Confining the equilibrium size of ¹A₁ in two electrons on charges 3/2, 1/2 and 1/2 (equilateral triangle)

Two electrons move in the continuum around fixed point charges: X(1), X(2) and X(3) form an equilateral triangle of side R. In atomic units Ĥ = h₁ + h₂ + 1/r₁₂ + C/R, with h = −∇²/2 − (3/2)/r_X(1) − (1/2)/r_X(2) − (1/2)/r_X(3). Here C/R is the centres' exact repulsion, so C is (1/4)/1 + 2·(3/4)/1 = 1.75. The point group is C2v, with X(1) at (0, 0, 0.35)R, X(2) at (0, 0.50, −0.52)R and X(3) at (0, −0.50, −0.52)R. E(R) is the lowest level in ¹A₁ (totally symmetric). Where is its minimum, with the shape held fixed?

Bounds are rounded outwards (lower ones down, upper ones up), and each chord's constant term comes from its rounded slope. Gaps and the percentage come from the printed numbers, and the gaps are rounded up.

At each size, h is replaced by certified lower bounds on its levels, and 1/r₁₂ by the smaller (Q r₁₂ Q)⁻¹ on a set Q of orbital pairs. That is Bazley's lower bound on E, and it also gives a ρ below the next level. A normalized ψ of K correlated Gaussians gives the upper bound λ, with residual r = (Ĥ − λ)ψ. For a shift c that makes Ĥ + c positive, (Ĥ − E)(Ĥ − ρ)/(Ĥ + c) ≥ 0. This weighted form of Temple's inequality puts E within the gap μ(ρ + c)/(ρ − λ) of λ, for a certified μ ≥ ⟨r|(Ĥ + c)⁻¹|r⟩, rounded up far enough to cover the rounding of λ. An uncertified scan with a small basis locates the well and guides the choice of sizes. At R = 1.71, where ρ = −1.040 and c = 5.977:

K | λ | weighted gap
8 | −1.620 | 0.0149·4.937/0.580 ≤ 0.127
16 | −1.6259 | 0.00251·4.937/0.5859 ≤ 0.0212
32 | −1.62684 | 0.000364·4.937/0.58684 ≤ 0.00307
64 | −1.626985 | 3.05×10⁻⁵·4.937/0.586985 ≤ 0.000257
128 | −1.6269971 | 2.74×10⁻⁶·4.937/0.5869971 ≤ 0.0000231
256 | −1.62699807 | 3.38×10⁻⁷·4.937/0.58699807 ≤ 0.00000285

The well's lowest upper bound is U = −1.62699807, at R = 1.71. Other sizes, each with its own c, can do with fewer Gaussians where they lie well above that:

R | Bazley | ρ | K | λ | weighted gap | best lower bound L | seconds
0.5 | −0.5213 | 0.646 | 8 | −0.4693 | 0.0159·6.746/1.1153 ≤ 0.0962 | −0.5213 | 4.4
1.05 | −1.5510 | −0.692 | 32 | −1.51861 | 0.000360·5.242/0.82661 ≤ 0.00229 | −1.52090 | 5.3
1.4 | −1.6462 | −0.924 | 64 | −1.612708 | 3.01×10⁻⁵·5.026/0.688708 ≤ 0.000220 | −1.612928 | 7.8
1.57 | −1.6565 | −0.994 | 64 | −1.624654 | 3.08×10⁻⁵·4.892/0.630654 ≤ 0.000239 | −1.624893 | 7.5
1.645 | −1.6579 | −1.020 | 128 | −1.6265443 | 3.94×10⁻⁶·4.917/0.6065443 ≤ 0.0000320 | −1.6265763 | 14
1.68 | −1.6579 | −1.031 | 256 | −1.62690871 | 4.27×10⁻⁷·4.928/0.59590871 ≤ 0.00000354 | −1.62691225 | 39
1.696 | −1.6579 | −1.036 | 256 | −1.62698042 | 3.48×10⁻⁷·4.933/0.59098042 ≤ 0.00000291 | −1.62698333 | 42
1.702 | −1.6582 | −1.037 | 256 | −1.62699299 | 4.00×10⁻⁷·4.935/0.58999299 ≤ 0.00000335 | −1.62699634 | 49
1.71 | −1.6579 | −1.040 | 256 | −1.62699807 | 3.38×10⁻⁷·4.937/0.58699807 ≤ 0.00000285 | −1.62700092 | 51
1.716 | −1.6577 | −1.042 | 256 | −1.62699326 | 3.42×10⁻⁷·4.739/0.58499326 ≤ 0.00000278 | −1.62699604 | 38
1.722 | −1.6576 | −1.043 | 256 | −1.62698123 | 4.01×10⁻⁷·4.741/0.58398123 ≤ 0.00000326 | −1.62698449 | 38
1.737 | −1.6577 | −1.048 | 256 | −1.62692065 | 4.33×10⁻⁷·4.745/0.57892065 ≤ 0.00000355 | −1.62692420 | 34
1.77 | −1.6577 | −1.057 | 128 | −1.6266419 | 2.95×10⁻⁶·4.755/0.5696419 ≤ 0.0000247 | −1.6266666 | 11
1.85 | −1.6557 | −1.079 | 128 | −1.6252559 | 3.09×10⁻⁶·4.776/0.5462559 ≤ 0.0000271 | −1.6252830 | 10
2.02 | −1.6539 | −1.118 | 64 | −1.619881 | 3.08×10⁻⁵·4.816/0.501881 ≤ 0.000296 | −1.620177 | 5.5
2.4 | −1.6366 | −1.184 | 64 | −1.602425 | 2.88×10⁻⁵·4.687/0.418425 ≤ 0.000323 | −1.602748 | 6.6
3.2 | −1.6026 | −1.266 | 32 | −1.56567 | 0.000276·4.788/0.29967 ≤ 0.00441 | −1.57008 | 4.0
4.8 | −1.5623 | −1.309 | 32 | −1.52369 | 0.000169·4.927/0.21469 ≤ 0.00388 | −1.52757 | 3.5
7.5 | −1.5311 | −1.356 | 32 | −1.49950 | 7.55×10⁻⁵·5.011/0.14350 ≤ 0.00264 | −1.50214 | 13

Scaling lengths by R turns R²Ĥ into a kinetic energy plus R times a fixed potential, so R²E is concave and lies above its chords. Between sizes a and b, R²(E − U) is therefore at least its own chord less |U|(R − a)(b − R). Give each size with L > U the reach w = R√((L − U)/|U|), rounded down. By Cauchy–Schwarz, E stays above U between two sizes whose reaches add up to more than the step between them:

R | L − U | w | w + next w, against the step
0.5 | 1.10569807 | 0.412 | 0.68 > 0.55
1.05 | 0.10609807 | 0.268 | 0.398 > 0.35
1.4 | 0.01407007 | 0.13 | 0.1864 > 0.17
1.57 | 0.00210507 | 0.0564 | 0.0828 > 0.075
1.645 | 0.00042177 | 0.0264 | 0.0386 > 0.035
1.68 | 0.00008582 | 0.0122 | 0.0173 > 0.016
1.696 | 0.00001474 | 0.0051 | 0.00685 > 0.006
1.702 | 0.00000173 | 0.00175 | —
1.71 | −0.00000285 | no reach | —
1.716 | 0.00000203 | 0.00191 | 0.00688 > 0.006
1.722 | 0.00001358 | 0.00497 | 0.01667 > 0.015
1.737 | 0.00007387 | 0.0117 | 0.0369 > 0.033
1.77 | 0.00033147 | 0.0252 | 0.0852 > 0.08
1.85 | 0.00171507 | 0.06 | 0.19 > 0.17
2.02 | 0.00682107 | 0.13 | 0.423 > 0.38
2.4 | 0.02425007 | 0.293 | 0.891 > 0.8
3.2 | 0.05691807 | 0.598 | 1.778 > 1.6
4.8 | 0.09942807 | 1.18 | 3.25 > 2.7
7.5 | 0.12485807 | 2.07 | —

For small R, uniting the centres and dropping the electrons' repulsion (1s², charge 5/2) gives E ≥ −6.25 + 1.75/R, which is at least −0.42 up to R = 0.3. Its reach there is 0.258, and 0.67 > 0.2 joins it to R = 0.5. Over R ≤ 7.5, then, E is lowest between R = 1.702 and 1.716 (±0.41%), which proves a local minimum. The chords there, rounded down to R²E ≥ 4.73809191 − 5.55298556R and 4.77011100 − 5.57171017R, keep E above −1.6270078 and −1.6270038, so that minimum is in [−1.6270078, −1.62699807]. Reaching R = 7.5 from there costs at least 0.12485807. Bazley's bounds alone first exceed U at R = 1.05 and 3.2, going outwards.